Bounds on ground-state properties from bounds on energies

Example 1: sulfur difluoride, in 6-31G

Sulfur difluoride (F₂S, SMILES FSF, with its heavy atoms numbered from the left). Its nuclei are fixed at these points, in Å:
F1 0 −1.226 0.507
S 0 0 −0.571
F3 0 1.226 0.507
We keep 20 electrons in 24 localized RHF/6-31G orbitals, and freeze 14 core electrons. Filled in Hartree–Fock: 1 = s(F1), 2 = p(F1), 3 = px(F1), 4 = σ(F1–S), 5 = s(S), 6 = px(S), 7 = σ(S–F3), 8 = s(F3), 9 = p(F3), 10 = px(F3). Empty: 11 = σ*(F1–S), 12 = σ*(S–F3). Outer (empty, and beyond the valence shells): 13–16 = s, px, py, pz on F1; 17–20 = s, px, py, pz on S; 21–24 = s, px, py, pz on F3.

H is the Hamiltonian in these orbitals, defined by its integrals rounded to doubles, and E₀ is its lowest singlet energy, in this finite basis and not the continuum. Energies are in millihartree, measured from the Hartree–Fock energy, rounded to −596.21070 hartree. Hartree–Fock means the solution that our iterations reach, which need not be the lowest. Bounds are proved, rounding errors included, and other numbers are only computed. The bounds are rounded outwards, and the windows between them come from the printed numbers. A solve can stop short of its optimum, usually by under 0.1 millihartree, so two solves of the same program can differ slightly.

A lower bound L comes from a semidefinite program that writes H − L as a sum of squares, plus terms that vanish at this electron number and spin. The P, Q and G conditions supply the squares O†O in which O is a sum of terms a_p a_q (P), of terms a†_p a†_q (Q), or of terms a†_p a_q and a constant (G). The T2′ condition supplies (C + u)†(C + u) + (C + v)(C + v)†, whose three-body parts cancel. Here C is a sum of cubic terms a†_p a_q a_r, and u and v are sums of single annihilators. We use the doublet part of T2′, in which C has spin ½ and is a sum of terms E_pq a_r, where E_pq = a†_p↑ a_q↑ + a†_p↓ a_q↓. The dual program minimizes the energy over one- and two-electron density matrices that give the vanishing terms a zero mean and no allowed square a negative one. No real state need have these relaxed density matrices.

An upper bound comes from a trial state, for which we try two or more choices of orbitals and starting point, suggested by a rough solve with T2′, and keep the most promising. Apart from the bound, we compute the state's second-order perturbation correction, from a random sample of its terms if there are too many to sum. After the rough solve, each solve starts near the trial state's density matrices or from an earlier solution, so a relaxed value that hardly affects the lower bound can stay too close to the trial state's.

A selected-CI trial state of about 1 million determinants in localized orbitals gives E₀ ≤ −314.94, and second-order perturbation theory would lower its energy by 1.8. P, Q and G give E₀ ≥ −380.48, so the window between the bounds is 65.54 wide. Adding T2′ gives E₀ ≥ −318.64, a window of 3.70.

To bound the mean of an observable A, let E(λ) be the lowest singlet energy of H + λ(A − m), where m is the trial state's mean, rounded. Every lowest singlet of H has E(λ) ≤ E₀ + λ(⟨A⟩ − m), and E₀ ≤ U = −314.94. So a lower bound L on E(λ) gives ⟨A⟩ ≥ m − (U − L)/λ if λ > 0, and ⟨A⟩ ≤ m + (U − L)/|λ| if λ < 0.

If the window is W at λ = 0 and L falls by χλ²/2, the best |λ| is √(2W/χ), which bounds ⟨A⟩ to within √(2Wχ). We estimate χ as 2σ²/Δ, where σ² is the squared norm of (A − m)ψ and Δ is its mean excitation energy, both within the determinants of the trial state ψ. Each solve also gives the relaxed mean of A, and so that of H itself, which is L − λ(relaxed mean of A − m). At the best λ this equals U. So we raise |λ| if it lies below U, and lower |λ| if it lies above. For each sign we stop when it is near U, when the relaxed mean of A is nearly at the end of its range, or after four tries.

Observable 1 is the bond order, half the occupation of σ(S–F3) minus half that of σ*(S–F3). Its mean is 1.000 in Hartree–Fock and m = 0.952 in the trial state. The relaxed density matrices give 0.928 with P, Q and G, and 0.949 with T2′. Here σ² = 0.062 and Δ = 1800, so χ ≈ 6.9×10⁻⁵.

With P, Q and G, W ≈ 66, so we start at |λ| = 1400 and expect ±0.095.
λ | relaxed mean of A | E(λ) ≥ | ⟨A⟩ | relaxed mean of H − U
1400 | −0.781 | −1829.76 | ≥ m − 1514.82/1400 ≥ −0.131 | 911
320 | 0.605 | −414.13 | ≥ m − 99.19/320 ≥ 0.642 | 12
−1400 | 0.984 | −404.40 | ≤ m + 89.46/1400 ≤ 1.016 | −45
−2600 | 0.990 | −447.25 | ≤ m + 132.31/2600 ≤ 1.003 | −34
−3800 | 0.993 | −495.29 | ≤ m + 180.35/3800 ≤ 1.000 | −25
−4800 | 0.995 | −537.39 | ≤ m + 222.45/4800 ≤ 0.999 | −16
So 0.642 ≤ ⟨A⟩ ≤ 0.999.

With T2′, W ≈ 3.7, so we start at |λ| = 330 and expect ±0.023.
λ | relaxed mean of A | E(λ) ≥ | ⟨A⟩ | relaxed mean of H − U
330 | 0.775 | −333.83 | ≥ m − 18.89/330 ≥ 0.894 | 39.5
85 | 0.937 | −319.36 | ≥ m − 4.42/85 ≥ 0.900 | −3.1
160 | 0.921 | −321.00 | ≥ m − 6.06/160 ≥ 0.914 | −1.1
180 | 0.916 | −321.67 | ≥ m − 6.73/180 ≥ 0.914 | −0.2
−330 | 0.970 | −321.62 | ≤ m + 6.68/330 ≤ 0.973 | −0.7
−380 | 0.9712 | −322.54 | ≤ m + 7.60/380 ≤ 0.972 | −0.3
So 0.914 ≤ ⟨A⟩ ≤ 0.972.

Observable 2 is the number of electrons in the orbitals that Hartree–Fock leaves empty. Its mean is 0.000 in Hartree–Fock and m = 0.226 in the trial state. The relaxed density matrices give 0.348 with P, Q and G, and 0.241 with T2′. Here σ² = 0.44 and Δ = 2900, so χ ≈ 3.0×10⁻⁴.

With P, Q and G, W ≈ 66, so we start at |λ| = 660 and expect ±0.20.
λ | relaxed mean of A | E(λ) ≥ | ⟨A⟩ | relaxed mean of H − U
660 | 0.114 | −406.13 | ≥ m − 91.19/660 ≥ 0.087 | −17
780 | 0.101 | −420.41 | ≥ m − 105.47/780 ≥ 0.090 | −8
−660 | 5.041 | −2162.38 | ≤ m + 1847.44/660 ≤ 3.026 | 1330
−120 | 0.862 | −413.69 | ≤ m + 98.75/120 ≤ 1.049 | −22
−170 | 1.831 | −468.20 | ≤ m + 153.26/170 ≤ 1.128 | 120
−130 | 1.012 | −420.84 | ≤ m + 105.90/130 ≤ 1.041 | −4
So 0.090 ≤ ⟨A⟩ ≤ 1.041.

With T2′, W ≈ 3.7, so we start at |λ| = 160 and expect ±0.047.
λ | relaxed mean of A | E(λ) ≥ | ⟨A⟩ | relaxed mean of H − U
160 | 0.173 | −322.40 | ≥ m − 7.46/160 ≥ 0.179 | 1.0
140 | 0.179 | −321.39 | ≥ m − 6.45/140 ≥ 0.179 | 0.1
−160 | 1.128 | −340.91 | ≤ m + 25.97/160 ≤ 0.389 | 118.4
−23 | 0.256 | −319.15 | ≤ m + 4.21/23 ≤ 0.410 | −3.5
−56 | 0.284 | −320.58 | ≤ m + 5.64/56 ≤ 0.327 | −2.4
−71 | 0.299 | −321.56 | ≤ m + 6.62/71 ≤ 0.320 | −1.4
So 0.179 ≤ ⟨A⟩ ≤ 0.320.

Observable 3 is the net charge of S, from intrinsic atomic orbitals (built on a minimal ANO-RCC basis), with any outer orbital counted on its own atom. Its mean is 0.820 in Hartree–Fock and m = 0.730 in the trial state. The relaxed density matrices give 0.689 with P, Q and G, and 0.725 with T2′. Here σ² = 0.69 and Δ = 950, so χ ≈ 0.0015.

With P, Q and G, W ≈ 66, so we start at |λ| = 300 and expect ±0.44.
λ | relaxed mean of A | E(λ) ≥ | ⟨A⟩ | relaxed mean of H − U
300 | 0.040 | −486.79 | ≥ m − 171.85/300 ≥ 0.157 | 35
240 | 0.179 | −449.66 | ≥ m − 134.72/240 ≥ 0.168 | −2
−300 | 1.180 | −446.57 | ≤ m + 131.63/300 ≤ 1.169 | 3
So 0.168 ≤ ⟨A⟩ ≤ 1.169.

With T2′, W ≈ 3.7, so we start at |λ| = 70 and expect ±0.11.
λ | relaxed mean of A | E(λ) ≥ | ⟨A⟩ | relaxed mean of H − U
70 | 0.587 | −323.77 | ≥ m − 8.83/70 ≥ 0.603 | 1.2
60 | 0.607 | −322.43 | ≥ m − 7.49/60 ≥ 0.605 | −0.1
−70 | 0.855 | −322.91 | ≤ m + 7.97/70 ≤ 0.844 | 0.8
So 0.605 ≤ ⟨A⟩ ≤ 0.844.

Observable 4 is the product S·S′ of the spins in the orbitals (σ(S–F3) ± σ*(S–F3))/√2, which lie mostly at the bond's two ends. Its mean is −0.375 in Hartree–Fock and m = −0.426 in the trial state. The relaxed density matrices give −0.426 with P, Q and G, and −0.425 with T2′. Here σ² = 0.14 and Δ = 1800, so χ ≈ 1.6×10⁻⁴.

With P, Q and G, W ≈ 66, so we start at |λ| = 910 and expect ±0.15.
λ | relaxed mean of A | E(λ) ≥ | ⟨A⟩ | relaxed mean of H − U
910 | −0.578 | −463.63 | ≥ m − 148.69/910 ≥ −0.590 | −10
−910 | 0.013 | −631.15 | ≤ m + 316.21/910 ≤ −0.078 | 83
−580 | −0.012 | −489.63 | ≤ m + 174.69/580 ≤ −0.124 | 65
−400 | −0.135 | −422.35 | ≤ m + 107.41/400 ≤ −0.157 | 9
So −0.590 ≤ ⟨A⟩ ≤ −0.157.

With T2′, W ≈ 3.7, so we start at |λ| = 220 and expect ±0.034.
λ | relaxed mean of A | E(λ) ≥ | ⟨A⟩ | relaxed mean of H − U
220 | −0.466 | −323.01 | ≥ m − 8.07/220 ≥ −0.463 | 0.7
−220 | −0.377 | −324.02 | ≤ m + 9.08/220 ≤ −0.384 | 1.7
−180 | −0.386 | −322.25 | ≤ m + 7.31/180 ≤ −0.385 | −0.1
So −0.463 ≤ ⟨A⟩ ≤ −0.385.

Observable 5 is the occupation of px(F1). Its mean is 2.000 in Hartree–Fock and m = 1.984 in the trial state. The relaxed density matrices give 1.973 with P, Q and G, and 1.984 with T2′. Here σ² = 0.021 and Δ = 3700, so χ ≈ 1.1×10⁻⁵.

With P, Q and G, W ≈ 66, so we start at |λ| = 3500 and expect ±0.038.
λ | relaxed mean of A | E(λ) ≥ | ⟨A⟩ | relaxed mean of H − U
3500 | 0.004 | −6308.31 | ≥ m − 5993.37/3500 ≥ 0.271 | 937
780 | 0.218 | −972.10 | ≥ m − 657.16/780 ≥ 1.141 | 720
200 | 1.909 | −386.23 | ≥ m − 71.29/200 ≥ 1.627 | −56
370 | 1.123 | −466.51 | ≥ m − 151.57/370 ≥ 1.574 | 167
−3500 | 1.996 | −405.93 | ≤ m + 90.99/3500 ≤ 2.010 | −49
−7500 | 1.9983 | −459.69 | ≤ m + 144.75/7500 ≤ 2.004 | −38
So 1.627 ≤ ⟨A⟩ ≤ 2.004. The upper end is no news, as A ≤ 2 in any state.

With T2′, W ≈ 3.7, so we start at |λ| = 820 and expect ±0.0090.
λ | relaxed mean of A | E(λ) ≥ | ⟨A⟩ | relaxed mean of H − U
820 | 0.1085 | −975.87 | ≥ m − 660.93/820 ≥ 1.177 | 877.0
82 | 1.982 | −318.73 | ≥ m − 3.79/82 ≥ 1.937 | −3.6
210 | 1.977 | −319.24 | ≥ m − 4.30/210 ≥ 1.963 | −2.8
280 | 1.886 | −321.06 | ≥ m − 6.12/280 ≥ 1.962 | 21.3
−820 | 1.9905 | −321.64 | ≤ m + 6.70/820 ≤ 1.993 | −1.4
−1100 | 1.9917 | −323.64 | ≤ m + 8.70/1100 ≤ 1.992 | −0.2
So 1.963 ≤ ⟨A⟩ ≤ 1.992.

Observable 6 is the ionic weight, the sum of n↑n↓ over the orbitals (σ(S–F3) ± σ*(S–F3))/√2, which lie mostly at the bond's two ends. Its mean is 0.500 in Hartree–Fock and m = 0.428 in the trial state. The relaxed density matrices give 0.435 with P, Q and G, and 0.429 with T2′. Here σ² = 0.25 and Δ = 1800, so χ ≈ 2.8×10⁻⁴.

With P, Q and G, W ≈ 66, so we start at |λ| = 690 and expect ±0.19.
λ | relaxed mean of A | E(λ) ≥ | ⟨A⟩ | relaxed mean of H − U
690 | 0.217 | −465.56 | ≥ m − 150.62/690 ≥ 0.209 | −5
−690 | 1.959 | −1097.08 | ≤ m + 782.14/690 ≤ 1.562 | 274
−280 | 1.731 | −483.74 | ≤ m + 168.80/280 ≤ 1.031 | 196
−130 | 0.587 | −390.13 | ≤ m + 75.19/130 ≤ 1.007 | −55
−200 | 0.912 | −409.75 | ≤ m + 94.81/200 ≤ 0.903 | 2
So 0.209 ≤ ⟨A⟩ ≤ 0.903.

With T2′, W ≈ 3.7, so we start at |λ| = 160 and expect ±0.046.
λ | relaxed mean of A | E(λ) ≥ | ⟨A⟩ | relaxed mean of H − U
160 | 0.373 | −323.10 | ≥ m − 8.16/160 ≥ 0.377 | 0.6
−160 | 0.512 | −324.52 | ≤ m + 9.58/160 ≤ 0.488 | 3.9
−110 | 0.477 | −321.27 | ≤ m + 6.33/110 ≤ 0.486 | −0.9
−120 | 0.483 | −321.79 | ≤ m + 6.85/120 ≤ 0.486 | −0.2
So 0.377 ≤ ⟨A⟩ ≤ 0.486.

Example 2: difluorocarbene with its F1–C and C–F3 bonds stretched to 1.50 Å, in 6-31G

The definitions and methods carry over from above, with every symbol now referring to this example.

Difluorocarbene (CF₂, SMILES F[C]F, with its heavy atoms numbered from the left), with its F1–C and C–F3 bonds stretched from 1.30 to 1.50 Å. Its nuclei are fixed at these points, in Å:
F1 0 −1.194 0.227
C 0 0 −0.681
F3 0 1.194 0.227
We keep 18 electrons in 24 localized RHF/6-31G orbitals, and freeze 6 core electrons. Filled in Hartree–Fock: 1 = s(F1), 2 = p(F1), 3 = px(F1), 4 = σ(F1–C), 5 = s(C), 6 = σ(C–F3), 7 = s(F3), 8 = p(F3), 9 = px(F3). Empty: 10 = σ*(F1–C), 11 = px(C), 12 = σ*(C–F3). Outer (empty, and beyond the valence shells): 13–16 = s, px, py, pz on F1; 17–20 = s, px, py, pz on C; 21–24 = s, px, py, pz on F3.

Energies are in millihartree, measured from the Hartree–Fock energy, rounded to −236.53726 hartree.

A selected-CI trial state of about 1 million determinants in localized orbitals gives E₀ ≤ −362.89, and second-order perturbation theory would lower its energy by 2.8. P, Q and G give E₀ ≥ −441.58, so the window between the bounds is 78.69 wide. Adding T2′ gives E₀ ≥ −369.43, a window of 6.54.

Every lowest singlet of H has E(λ) ≤ E₀ + λ(⟨A⟩ − m), and E₀ ≤ U = −362.89.

Observable 1 is the net charge of F3, from intrinsic atomic orbitals (built on a minimal ANO-RCC basis), with any outer orbital counted on its own atom. Its mean is −0.303 in Hartree–Fock and m = −0.220 in the trial state. The relaxed density matrices give −0.184 with P, Q and G, and −0.213 with T2′. Here σ² = 0.43 and Δ = 910, so χ ≈ 9.5×10⁻⁴.

With P, Q and G, W ≈ 79, so we start at |λ| = 410 and expect ±0.39.
λ | relaxed mean of A | E(λ) ≥ | ⟨A⟩ | relaxed mean of H − U
410 | −0.596 | −519.23 | ≥ m − 156.34/410 ≥ −0.602 | −2
−410 | 0.451 | −581.86 | ≤ m + 218.97/410 ≤ 0.315 | 56
−310 | 0.287 | −522.97 | ≤ m + 160.08/310 ≤ 0.297 | −3
So −0.602 ≤ ⟨A⟩ ≤ 0.297.

With T2′, W ≈ 6.5, so we start at |λ| = 120 and expect ±0.11.
λ | relaxed mean of A | E(λ) ≥ | ⟨A⟩ | relaxed mean of H − U
120 | −0.357 | −377.48 | ≥ m − 14.59/120 ≥ −0.342 | 1.8
100 | −0.335 | −374.95 | ≥ m − 12.06/100 ≥ −0.341 | −0.6
−120 | −0.047 | −380.00 | ≤ m + 17.11/120 ≤ −0.077 | 3.6
−93 | −0.086 | −375.85 | ≤ m + 12.96/93 ≤ −0.080 | −0.5
So −0.341 ≤ ⟨A⟩ ≤ −0.080.

Observable 2 is the kinetic energy of the electrons that aren't frozen, in hartree. Its mean is 54.853 in Hartree–Fock and m = 55.133 in the trial state. The relaxed density matrices give 55.213 with P, Q and G, and 55.155 with T2′. Here σ² = 110 and Δ = 2800, so χ ≈ 0.079.

With P, Q and G, W ≈ 79, so we start at |λ| = 45 and expect ±3.5.
λ | relaxed mean of A | E(λ) ≥ | ⟨A⟩ | relaxed mean of H − U
45 | 51.235 | −528.71 | ≥ m − 165.82/45 ≥ 51.448 | 10
−45 | 59.491 | −540.49 | ≤ m + 177.60/45 ≤ 59.080 | 19
So 51.448 ≤ ⟨A⟩ ≤ 59.080.

With T2′, W ≈ 6.5, so we start at |λ| = 13 and expect ±1.0.
λ | relaxed mean of A | E(λ) ≥ | ⟨A⟩ | relaxed mean of H − U
13 | 53.967 | −376.89 | ≥ m − 14.00/13 ≥ 54.056 | 1.2
−13 | 56.368 | −377.59 | ≤ m + 14.70/13 ≤ 56.264 | 1.4
So 54.056 ≤ ⟨A⟩ ≤ 56.264.

Observable 3 is the occupation of px(C). Its mean is 0.000 in Hartree–Fock and m = 0.095 in the trial state. The relaxed density matrices give 0.174 with P, Q and G, and 0.110 with T2′. Here σ² = 0.13 and Δ = 810, so χ ≈ 3.2×10⁻⁴.

With P, Q and G, W ≈ 79, so we start at |λ| = 700 and expect ±0.22.
λ | relaxed mean of A | E(λ) ≥ | ⟨A⟩ | relaxed mean of H − U
700 | 0.024 | −468.35 | ≥ m − 105.46/700 ≥ −0.056 | −56
1400 | 0.012 | −523.42 | ≥ m − 160.53/1400 ≥ −0.020 | −44
2200 | 0.007 | −592.07 | ≥ m − 229.18/2200 ≥ −0.010 | −36
3100 | 0.005 | −672.41 | ≥ m − 309.52/3100 ≥ −0.005 | −31
−700 | 1.974 | −1428.10 | ≤ m + 1065.21/700 ≤ 1.617 | 250
−320 | 1.887 | −722.09 | ≤ m + 359.20/320 ≤ 1.218 | 214
−160 | 0.887 | −491.60 | ≤ m + 128.71/160 ≤ 0.900 | −2
So −0.005 ≤ ⟨A⟩ ≤ 0.900. The lower end is no news, as A ≥ 0 in any state.

With T2′, W ≈ 6.5, so we start at |λ| = 200 and expect ±0.064.
λ | relaxed mean of A | E(λ) ≥ | ⟨A⟩ | relaxed mean of H − U
200 | 0.049 | −374.07 | ≥ m − 11.18/200 ≥ 0.039 | −2.0
240 | 0.043 | −376.04 | ≥ m − 13.15/240 ≥ 0.040 | −0.7
−200 | 1.501 | −437.82 | ≤ m + 74.93/200 ≤ 0.470 | 206.3
−29 | 0.132 | −370.16 | ≤ m + 7.27/29 ≤ 0.346 | −6.2
−70 | 0.184 | −372.63 | ≤ m + 9.74/70 ≤ 0.235 | −3.5
−86 | 0.215 | −374.25 | ≤ m + 11.36/86 ≤ 0.228 | −1.0
So 0.040 ≤ ⟨A⟩ ≤ 0.228.

Observable 4 is the probability n↑n↓ that px(C) holds two electrons. Its mean is 0.000 in Hartree–Fock and m = 0.024 in the trial state. The relaxed density matrices give 0.039 with P, Q and G, and 0.025 with T2′. Here σ² = 0.024 and Δ = 770, so χ ≈ 6.2×10⁻⁵.

With P, Q and G, W ≈ 79, so we start at |λ| = 1600 and expect ±0.099.
λ | relaxed mean of A | E(λ) ≥ | ⟨A⟩ | relaxed mean of H − U
1600 | 0.002 | −466.83 | ≥ m − 103.94/1600 ≥ −0.041 | −69
−1600 | 0.989 | −1651.17 | ≤ m + 1288.28/1600 ≤ 0.830 | 256
−720 | 0.963 | −808.94 | ≤ m + 446.05/720 ≤ 0.644 | 230
−340 | 0.495 | −497.52 | ≤ m + 134.63/340 ≤ 0.420 | 26
−290 | 0.351 | −477.69 | ≤ m + 114.80/290 ≤ 0.420 | −20
So −0.041 ≤ ⟨A⟩ ≤ 0.420. The lower end is no news, as A ≥ 0 in any state.

With T2′, W ≈ 6.5, so we start at |λ| = 460 and expect ±0.028.
λ | relaxed mean of A | E(λ) ≥ | ⟨A⟩ | relaxed mean of H − U
460 | 0.008 | −373.97 | ≥ m − 11.08/460 ≥ −0.001 | −3.7
750 | 0.0054 | −378.98 | ≥ m − 16.09/750 ≥ 0.002 | −2.1
930 | 0.0043 | −382.43 | ≥ m − 19.54/930 ≥ 0.002 | −1.2
−460 | 0.901 | −491.71 | ≤ m + 128.82/460 ≤ 0.305 | 274.6
−58 | 0.034 | −369.73 | ≤ m + 6.84/58 ≤ 0.142 | −6.3
−150 | 0.060 | −371.70 | ≤ m + 8.81/150 ≤ 0.083 | −3.4
−190 | 0.083 | −373.55 | ≤ m + 10.66/190 ≤ 0.081 | 0.6
So 0.002 ≤ ⟨A⟩ ≤ 0.081.

Observable 5 is the number of electrons in the outer orbitals. Its mean is 0.000 in Hartree–Fock and m = 0.101 in the trial state. The relaxed density matrices give 0.139 with P, Q and G, and 0.108 with T2′. Here σ² = 0.17 and Δ = 4100, so χ ≈ 8.3×10⁻⁵.

With P, Q and G, W ≈ 79, so we start at |λ| = 1400 and expect ±0.11.
λ | relaxed mean of A | E(λ) ≥ | ⟨A⟩ | relaxed mean of H − U
1400 | 0.050 | −468.22 | ≥ m − 105.33/1400 ≥ 0.025 | −34
1900 | 0.039 | −496.73 | ≥ m − 133.84/1900 ≥ 0.030 | −16
2100 | 0.036 | −509.47 | ≥ m − 146.58/2100 ≥ 0.031 | −10
−1400 | 7.540 | −3577.05 | ≤ m + 3214.16/1400 ≤ 2.397 | 7200
−140 | 0.163 | −448.48 | ≤ m + 85.59/140 ≤ 0.713 | −77
−400 | 0.240 | −473.44 | ≤ m + 110.55/400 ≤ 0.378 | −55
−520 | 0.308 | −493.87 | ≤ m + 130.98/520 ≤ 0.353 | −23
So 0.031 ≤ ⟨A⟩ ≤ 0.353.

With T2′, W ≈ 6.5, so we start at |λ| = 400 and expect ±0.033.
λ | relaxed mean of A | E(λ) ≥ | ⟨A⟩ | relaxed mean of H − U
400 | 0.076 | −373.72 | ≥ m − 10.83/400 ≥ 0.073 | −0.8
−400 | 0.177 | −383.82 | ≤ m + 20.93/400 ≤ 0.154 | 9.5
−240 | 0.141 | −374.76 | ≤ m + 11.87/240 ≤ 0.151 | −2.3
−280 | 0.149 | −376.51 | ≤ m + 13.62/280 ≤ 0.150 | −0.2
So 0.073 ≤ ⟨A⟩ ≤ 0.150.

Observable 6 is the bond order, half the occupation of σ(C–F3) minus half that of σ*(C–F3). Its mean is 1.000 in Hartree–Fock and m = 0.946 in the trial state. The relaxed density matrices give 0.927 with P, Q and G, and 0.942 with T2′. Here σ² = 0.067 and Δ = 1900, so χ ≈ 7.1×10⁻⁵.

With P, Q and G, W ≈ 79, so we start at |λ| = 1500 and expect ±0.11.
λ | relaxed mean of A | E(λ) ≥ | ⟨A⟩ | relaxed mean of H − U
1500 | −0.783 | −1958.26 | ≥ m − 1595.37/1500 ≥ −0.118 | 998
360 | 0.778 | −466.14 | ≥ m − 103.25/360 ≥ 0.659 | −43
500 | 0.428 | −508.62 | ≥ m − 145.73/500 ≥ 0.654 | 113
420 | 0.686 | −478.75 | ≥ m − 115.86/420 ≥ 0.670 | −7
−1500 | 0.983 | −472.40 | ≤ m + 109.51/1500 ≤ 1.020 | −54
−2900 | 0.990 | −530.21 | ≤ m + 167.32/2900 ≤ 1.004 | −40
−4200 | 0.994 | −590.20 | ≤ m + 227.31/4200 ≤ 1.001 | −26
−5300 | 0.995 | −643.31 | ≤ m + 280.42/5300 ≤ 0.999 | −21
So 0.670 ≤ ⟨A⟩ ≤ 0.999.

With T2′, W ≈ 6.5, so we start at |λ| = 430 and expect ±0.030.
λ | relaxed mean of A | E(λ) ≥ | ⟨A⟩ | relaxed mean of H − U
430 | 0.721 | −395.65 | ≥ m − 32.76/430 ≥ 0.869 | 64.0
120 | 0.926 | −370.76 | ≥ m − 7.87/120 ≥ 0.880 | −5.5
210 | 0.906 | −373.38 | ≥ m − 10.49/210 ≥ 0.896 | −2.1
240 | 0.897 | −374.71 | ≥ m − 11.82/240 ≥ 0.896 | −0.1
−430 | 0.968 | −374.33 | ≤ m + 11.44/430 ≤ 0.973 | −2.0
−530 | 0.971 | −376.66 | ≤ m + 13.77/530 ≤ 0.972 | −0.5
So 0.896 ≤ ⟨A⟩ ≤ 0.972.